A screened interlayer exciton

For layers 0.5 apart with screening length r₀ = 1, the attraction is modelled as v = ∫₀^∞ e^(−t) dt/√(r² + 0.25 + t²). In excitonic units the relative motion in the continuum plane has H = −½∇² + V, with V = −v. Enclose E, the third level with angular momentum m = 1.

Bounds are rounded outwards (lower ones down, upper ones up), and coefficients so as to lower each tangent and raise the parabola. Gaps and percentages come from the printed numbers.

On radial functions, with measure r dr, H = −½(d²/dr² + (1/r)d/dr) + 0.5/r² + V. Near 0, v ≈ 1.184, and far out v ≈ 1/r − 1.125/r³. Since V ≥ −1/r, the Coulomb level with two nodes, n = 7/2, gives E ≥ −1²/(2·3.5²) = −2/49. V is convex in 1/r, so it lies above its tangent at r = 13, −0.00094 − 0.9815/r. Hence E ≥ −0.00094 − 0.9815²/(2·3.5²) ≥ −0.04027. V is concave in r², so it lies below the parabola −0.04048 + 0.000009847r² that touches at r = 37. Its frequency is ω = √0.000019694, so E ≤ −0.04048 + 6ω ≤ −0.01385.

Some values, each from the unrounded v:
r | r·v | V | tangent | parabola
0.6 | 0.537 | −0.895 | −1.64 | −0.0405
2 | 0.859 | −0.430 | −0.492 | −0.0404
5 | 0.964 | −0.193 | −0.197 | −0.0402
10 | 0.990 | −0.0990 | −0.0991 | −0.0395
20 | 0.997 | −0.0499 | −0.0500 | −0.0365
30 | 0.999 | −0.0333 | −0.0337 | −0.0316
50 | 1.00 | −0.0200 | −0.0206 | −0.0159
100 | 1.00 | −0.0100 | −0.0108 | 0.0580

Temple's E ≥ ⟨H⟩ − variance/(ρ − ⟨H⟩) needs a floor ρ under all but three levels of m = 1. The tangent at r = 20, with n = 9/2, gives −0.00028 − 0.9919²/(2·4.5²) ≥ −0.02458. That is used as ρ.

Lehmann's and Ritz's bounds from r (1 + αr)exp(−αr), with a geometric sequence of α chosen afresh in each row. The moments (uncertified) are Ritz's, and the variance is that of the mixture with the highest Temple bound. Gaps are relative to the binding at the best upper bound.
functions | first α | ratio | ⟨r⟩ | ⟨v⟩ | variance | lower | upper | gap/binding | seconds, given the α
3 | 0.15 | 2 | 24.1 | 0.0563 | 2.2e-5 | −0.0373 | −0.0352 | 0.058 | 0.02
4 | 0.2 | 1.5 | 21.0 | 0.0663 | 1.0e-5 | −0.03708 | −0.03620 | 0.024 | 0.02
5 | 0.2 | 1.5 | 21.0 | 0.0662 | 1.9e-6 | −0.03634 | −0.03620 | 0.0039 | 0.02
7 | 0.09 | 1.5 | 20.2 | 0.0683 | 2.0e-7 | −0.036312 | −0.036295 | 4.7e-4 | 0.02
10 | 0.09 | 1.5 | 20.2 | 0.0683 | 4.1e-8 | −0.0362986 | −0.0362952 | 9.4e-5 | 0.04
14 | 0.1 | 1.3 | 20.2 | 0.0684 | 8.2e-10 | −0.036296470 | −0.036296400 | 1.9e-6 | 0.04
19 | 0.2 | 1.2 | 20.2 | 0.0684 | 4.2e-12 | −0.03629640492 | −0.03629640460 | 8.8e-9 | 0.06

So −0.03629640492 ≤ E ≤ −0.03629640460. Half of the variance comes from r < 18 with three functions, and from r < 43 with 19. Relative to the binding energy, the earlier lower bounds fall short of the best upper one by 12% (Coulomb) and 11% (tangent).

Varying r₀:
r₀ | tangent | parabola | lower | upper
0.35 | −0.0407 | −0.01386 | −0.038402 | −0.038400
0.7 | −0.04051 | −0.01386 | −0.037256 | −0.037255
1 | −0.04027 | −0.01385 | −0.036297 | −0.036296
1.4 | −0.03985 | −0.01383 | −0.035120 | −0.035119
2.8 | −0.03796 | −0.01372 | −0.031812 | −0.031809